Six protons in the 0h9/2 shell with pairing and a hexadecapole force: bounds on the ground state

Six protons occupy one j = 9/2 orbit, a finite basis of 10 states, as in the simplest model of ²¹⁴Ra on a ²⁰⁸Pb core. In MeV,
H = −1.5 n₀ − 0.02 n₂ + 0.41 n₄ − 0.38 n₆ + 0.43 n₈,
where n_J counts the pairs of angular momentum J = 0, 2, …, 8. The pair energies are those of a hexadecapole–hexadecapole attraction, rounded, with a further 0.5 MeV of attraction for J = 0. Bound E, the lowest of the 18 levels with any total spin I.

Bounds are rounded outwards (lower ones down, upper ones up), and the certificate's collected terms down. Gaps and percentages come from the printed numbers.

⟨H⟩ depends only on the mean n_J ≥ 0, so minimizing it under any conditions that every state obeys bounds E from below. There are 6·5/2 = 15 pairs, so E ≥ 15·(−1.5) = −22.5. That minimum has n₀ = 15.

The square of the rank-k multipole operator (k = 1, …, 9) can't be negative. Recoupled into pairs, it is G_k = 6 + 2 Σ R_k(J) n_J ≥ 0, with R_k(J) = −10{9/2 9/2 J; 9/2 9/2 k} (a 6j symbol). The four holes form pairs too. In a channel of w = 2J + 1 states, reordering the operators counts h_J = n_J + w(1 − 2·6/10) ≥ 0 of them, so n₀ ≥ 1/5, n₂ ≥ 1, n₄ ≥ 9/5, n₆ ≥ 13/5 and n₈ ≥ 17/5. With v particles unpaired (the seniority), the quasi-spin Casimir gives n₀ = (6 − v)(6 − v)/20. The levels divide into 1 with v = 0, 4 with v = 2 and 13 with v = 4, so n₀ ≤ 9/5.

Of these 15 inequalities the minimum violates ten. Each step imposes the violated one that raises the bound most. Only the closest runners-up are named, and bounds come from the unrounded minima.
1. G₁ = 6 − (198 n₀ + 174 n₂ + 118 n₄ + 30 n₆ − 90 n₈)/99 is −24 there. Imposing G₁ ≥ 0 gives E ≥ −6.66, at n₀ = 6/7 and n₆ = 99/7. In its place, n₀ ≤ 9/5 would give −7.72, G₅ (which was −24) would give −8.71 and G₉ (which was −24) would give −8.92.
2. Imposing n₄ ≥ 9/5 gives E ≥ −4.19, at n₄ = 9/5, n₆ = 327/25 and n₈ = 3/25. In its place, G₇ (which was −3.9) would give −4.68, n₂ ≥ 1 would give −5.34 and n₈ ≥ 17/5 would give −6.63.
3. G₇ = 6 − (43758 n₀ − 21216 n₂ + 11288 n₄ + 12597 n₆ + 927 n₈)/21879 is −2.46 there. Imposing G₇ ≥ 0 gives E ≥ −2.68, at n₂ ≈ 1.13, n₄ = 9/5, n₆ ≈ 10.60 and n₈ ≈ 1.47. In its place, n₂ ≥ 1 would give −2.85.
4. Imposing n₈ ≥ 17/5 gives E ≥ −2.22, at n₀ ≈ 1.087, n₂ = 104/71, n₄ = 9/5, n₆ ≈ 7.248 and n₈ = 17/5. In its place, G₆ (which was −3.0) would give −2.37.
Now all 15 hold. For a certificate, subtract the conditions with rounded multipliers, collect terms, and give all 15 pairs the lowest coefficient:
H ≥ H − 0.26 G₁ − 0.992 h₄ − 0.477 G₇ − 0.241 h₈
≥ −1.8170 − 0.0260 n₀ − 0.0256 n₂ − 0.0261 n₄ − 0.0266 n₆ − 0.0272 n₈
≥ −1.8170 − 15·0.0272 ≥ −2.23. The unrounded certificate, which isn't printed, proves the stronger −2.22.
Leaving out one group at a time, the linear program falls to −3.98 without the hole pairs and to −3.18 without the odd-rank G_k, and can spare seniority or the even-rank G_k.

Trial states in this sector bound E from above. The one of seniority 0, with n_J ≈ 1.80, 1.50, 2.70, 3.90, 5.10, gives E ≤ −0.91. The best vector in 18 determinants (5 ms), with n_J ≈ 1.39, 1.70, 1.80, 6.01, 4.10, gives E ≤ −1.9017. The best vector's excess of 0.3283 MeV over −2.23 comes from the certificate's terms (multiplier times value in the unrounded state), led by 0.241·0.702 for h₈ (52%) and 0.477·0.301 for G₇ (44%).

For O of the form a†a†a† (T1) or a†a†a (T2), the three-body terms of O†O + OO† ≥ 0 cancel, which leaves 22 matrix conditions on the n_J, of size ≤ 5. Step 4 violates twelve, above all T2 at rank 13/2. That one implies −159 n₀ + 298 n₂ − 23 n₄ − 56 n₆ + 26 n₈ ≥ 0, where step 4 has −95, and this cut alone gives −1.95. With all 22, a minimum (uncertified) has n_J ≈ 1.40, 1.70, 1.80, 5.98, 4.12.
conditions | E ≥ | gap | time
sum rules | −22.50 | 608% | <1 ms
linear program | −2.22 | 9.4% | <1 ms
+ T1 | −1.95 | 1.4% | 10 ms
+ T2 | −1.9021 | 0.012% | 30 ms
Gaps to the upper bound are shares of the 3.3884 MeV of binding below 1.4867, the mean energy of all states. So −1.9021 ≤ E ≤ −1.9017 MeV, with the lower bound from the T2 row, whose own certificate isn't printed.

At fixed I, Σ J(J + 1) n_J is fixed too, and each spin gets its own two lower bounds and upper bound. Here are eight of them.
I | levels | linear program | + T1, T2 | E ≤
0 | 2 | −2.22 | −1.91 | −1.90
2 | 2 | −1.84 | −1.32 | 0.41
3 | 1 | −0.55 | 0.40 | 1.13
4 | 3 | −1.98 | −1.17 | −0.49
5 | 1 | −0.55 | 0.40 | 1.51
6 | 3 | −1.69 | −0.79 | 0.28
7 | 1 | −0.28 | 0.63 | 1.78
8 | 2 | −0.90 | −0.21 | 0.37
The ground state lies at or below −1.90. Run on all 11 possible spins, listed or not, the linear program leaves I = 0 or 4 for it, the least bound among the rest being −1.84 at I = 2. Adding T1 and T2 proves that I = 0, the least bound among the rest being −1.32 at I = 2.